Delsarte–Yudin bounds for 23 pure states on ℂP² with the flat-topped repulsion exp(−(r/0.8)⁴)

N = 23 pure states of a system with 3 levels act as classical particles. Unit vectors x and y have the distance r = √(1 − |⟨x,y⟩|²). The energy E sums exp(−(r/0.8)⁴) over all 253 pairs, and E₀ is its minimum. Particles may coincide.

Bounds are rounded outwards (lower ones down, upper ones up). Gaps and the slack on the trial come from the printed bounds, and shares of the slack are rounded so that they add up.

Write exp(−(r/0.8)⁴) as f(t), with t = |⟨x,y⟩|². The zonal polynomials of ℂP² are P₁ = (3t − 1)/2, P₂ = (10t² − 8t + 1)/3, P₃ = (35t³ − 45t² + 15t − 1)/4, P₄ = (126t⁴ − 224t³ + 126t² − 24t + 1)/5, P₅ = (462t⁵ − 1050t⁴ + 840t³ − 280t² + 35t − 1)/6, … By the addition theorem, each structure factor S_k = 1 + (2/23) Σ_pairs P_k(t) is a sum of squares. For h = Σ c_k P_k,
E = 264.5 c₀ − 11.5 h(1) + Σ_pairs (f − h) + 11.5 Σ_(k≥1) c_k S_k,
so E₀ ≥ 264.5 c₀ − 11.5 h(1) if h ≤ f and c₁, c₂, … ≥ 0. Numerically f = 0.374 + 0.707 P₁ + 0.114 P₂ − 0.159 P₃ − 0.0505 P₄ + 0.00964 P₅ + 0.00539 P₆ + … The negative P₃ term rules out h = f.

Linear programs find h, and interval arithmetic proves h ≤ f. The dual optimum (uncertified) gives a particle w partners at each contact point t, and its first negative S_k shows the least degree worth trying next.
degree | t (w) with w ≥ 0.01 | f(t) | lower bound | next S_k ≤ −0.002 (k ≤ 20) | seconds
1 | 0.283 (21.4), 1 (0.63) | 0.285, 1 | 77.170 | S₂ = −1.7 | 0.03
2 | 0.25 (20.4), 1 (1.6) | 0.253, 1 | 77.435 | – | 0.05

The best of 300 descents puts the particles on 9 sites, to within r = 0.02: 5 sites holding 3 and 4 sites holding 2. Between sites t runs from 0.203 to 0.295. Its S_k start 0.011, 0.22, 5.1, 2.1, 1.8, 3.6. Its verified energy gives 77.435 ≤ E₀ ≤ 77.746. Random positions average 94.61, so the correlation energy (the amount that the upper bound saves) is 16.86. Relative to the correlation energy, the gap is 3.4% at degree 1 and 1.8% at 2.

A short certificate is exactly
h = 0.33619 + 0.6365 P₁ + 0.0273 P₂,
with h ≤ f proved on 11 subintervals. It has h(1) = 0.99999 against f(1) = 1, so E₀ ≥ 77.422. Its slack on the trial is 0.324. From unrounded values, the S_k supply 46.0% of that, including S₁ (24.6%) and S₂ (21.4%). The table shares out the rest, assigning the trial's pairs to the nearest local minimum of f − h.
t | P₁, P₂ | f | h | pairs | share of slack
0.25 | −0.125, −0.125 | 0.25327 | 0.25322 | 234 | 53.9%
1 | 1, 1 | 1.00000 | 0.99999 | 19 | 0.1%

The same h gives E₀ ≥ 0.168095N² − 0.499995N for every N.
N | lower | trial's sites × occupancy | upper
21 | 63.630 | 3×3 + 6×2 | 63.949
22 | 70.358 | 4×3 + 5×2 | 70.699
23 | 77.422 | 5×3 + 4×2 | 77.746
24 | 84.822 | 6×3 + 3×2 | 85.098
25 | 92.559 | 7×3 + 2×2 | 92.795

Must particles come close? If all pairs have r ≥ r₀, h ≤ f is only needed there, and degree 20 gives E ≥ 77.483 for r₀ = 0.05, E ≥ 77.626 for r₀ = 0.1 and E ≥ 78.206 for r₀ = 0.2. The last exceeds the upper bound, so every ground state has a pair with r < 0.2.